Rydberg blockade on an 18-site patch of the square lattice, at detuning Δ = 1.5

18 atoms sit on a square grid of spacing 1 (dots are empty):
  .  1  .  .
  .  2  3  .
  4  5  6  7
  8  9 10 11
 12 13 14 15
  . 16 17  .
  .  . 18  .
A radius of 1.2 blockades 25 pairs. No such pair may be doubly excited. In units of half the Rabi frequency, H = −Σ σˣᵢ − Δk on the allowed configurations, where k counts excited atoms and Δ = 1.5. Bound the lowest energy E₀.

Bounds, including those on Hψ/ψ, ⟨k⟩ and the cliques' levels, are rounded outwards (lower ones down, upper ones up). Widths come from the printed bounds.

Keeping the blockade only inside the cliques {1,2}, {3,6}, {4,5}, {7,11}, {8,12}, {9,10}, {13,16}, {14,15}, {17,18} enlarges the space, which can only lower the energy. Each clique is then a superatom whose drive grows as √size, with lowest level −(1.5 + √(2.25 + 4×2))/2 > −2.351, so E₀ ≥ −9×2.351 = −21.159.

Off-diagonal elements are ≤ 0, so E₀ ≥ min Hψ/ψ for any ψ > 0 (Barta). The N(k) configurations with k excitations leave at most F(k) atoms free to be excited. Take ψ = 1.17ᵏ. Then Hψ/ψ (last column) is lowest for an excited set that leaves the most free:
k | N | such a set | its free atoms | F | −k/1.17 − 1.5k − 1.17F ≥
0 | 1 | {} | {1…18} | 18 | −21.06
1 | 18 | {1} | {3…18} | 16 | −21.08
2 | 128 | {1,3} | {4,5,7…18} | 14 | −21.09
3 | 470 | {1,3,7} | {4,5,8,9,10,12…18} | 12 | −21.11
4 | 979 | {1,3,7,15} | {4,5,8,9,10,12,13,16,17,18} | 10 | −21.12
5 | 1202 | {1,3,7,10,15} | {4,5,8,12,13,16,17,18} | 8 | −21.14
6 | 883 | {1,3,4,12,16,18} | {7,9,10,11,14,15} | 6 | −21.15
7 | 386 | {1,3,4,7,12,16,18} | {9,10,14,15} | 4 | −21.17
8 | 95 | {1,3,4,7,9,12,16,18} | {14,15} | 2 | −21.18
9 | 10 | {1,3,4,7,9,12,14,16,18} | {} | 0 | −21.2
So this ψ gives E₀ ≥ −21.20. From above, ψ = 1.8ᵏ weights the rows by N×3.24ᵏ, mostly k = 4 (2.4%), k = 5 (9.4%), k = 6 (22.4%), k = 7 (31.7%), k = 8 (25.2%) and k = 9 (8.6%). The unrounded weights give ⟨k⟩ ≥ 6.926, so E₀ ≤ −(1.5 + 2/1.8)⟨k⟩ ≤ −18.08.

Now let ψ be any function of k. Barta gives E₀ ≥ −21.16 if every ratio r(k) = ψ(k+1)/ψ(k) has F(k)r(k) ≤ 21.16 − 1.5k − k/r(k−1). Rounding each down:
  r(0) = 21.16/18 → 1.175
  r(1) = (21.16 − 1.5 − 1/1.175)/16 → 1.175
  r(2) = (21.16 − 3 − 2/1.175)/14 → 1.175
  r(3) = (21.16 − 4.5 − 3/1.175)/12 → 1.175
  r(4) = (21.16 − 6 − 4/1.175)/10 → 1.175
  r(5) = (21.16 − 7.5 − 5/1.175)/8 → 1.175
  r(6) = (21.16 − 9 − 6/1.175)/6 → 1.175
  r(7) = (21.16 − 10.5 − 7/1.175)/4 → 1.175
  r(8) = (21.16 − 12 − 8/1.175)/2 → 1.175
and finally 21.16 − 13.5 − 9/1.175 ≈ 0.00043 ≥ 0. This is a tridiagonal eigenproblem with squared off-diagonals (k+1)F(k) = 18, 32, 42, 48, 50, 48, 42, 32, 18. Rayleigh's upper bound replaces F(k) by its mean (k+1)N(k+1)/N(k), giving 18, 2²×128/18 ≈ 28.4, 3²×470/128 ≈ 33.0, 4²×979/470 ≈ 33.3, 5²×1202/979 ≈ 30.7, 6²×883/1202 ≈ 26.4, 7²×386/883 ≈ 21.4, 8²×95/386 ≈ 15.8, 9²×10/95 ≈ 8.53.

Barta's and Rayleigh's bounds, each optimized separately, with parameters counted after symmetry and widths relative to the 5.3711 that driving provably gains below −13.5:
  ψ(k), from the two tridiagonal eigenvalues (9 parameters): [−21.1571, −18.1132], 57%
  a factor per excited atom (9 parameters): [−21.1571, −18.7201], 45%
  × a function of k (17 parameters): [−20.6801, −18.7231], 36%
  × a factor per free atom (25 parameters, 0.4 s): [−19.3827, −18.8339], 10%
  × pair factors at distance 2 in the blockade graph (41 parameters, 0.9 s): [−19.2437, −18.8400], 7.5%
  eigenvector (all 4172 configurations): [−18.8712, −18.8711]

Eigenvectors also give E₀ ≥ −17.2026 at Δ = 1.25 and −20.6269 at 1.75. By concavity in Δ, the ground state's ⟨k⟩ lies between 4(18.8711 − 17.2026) = 6.674 and 4(20.6269 − 18.8711) = 7.0232.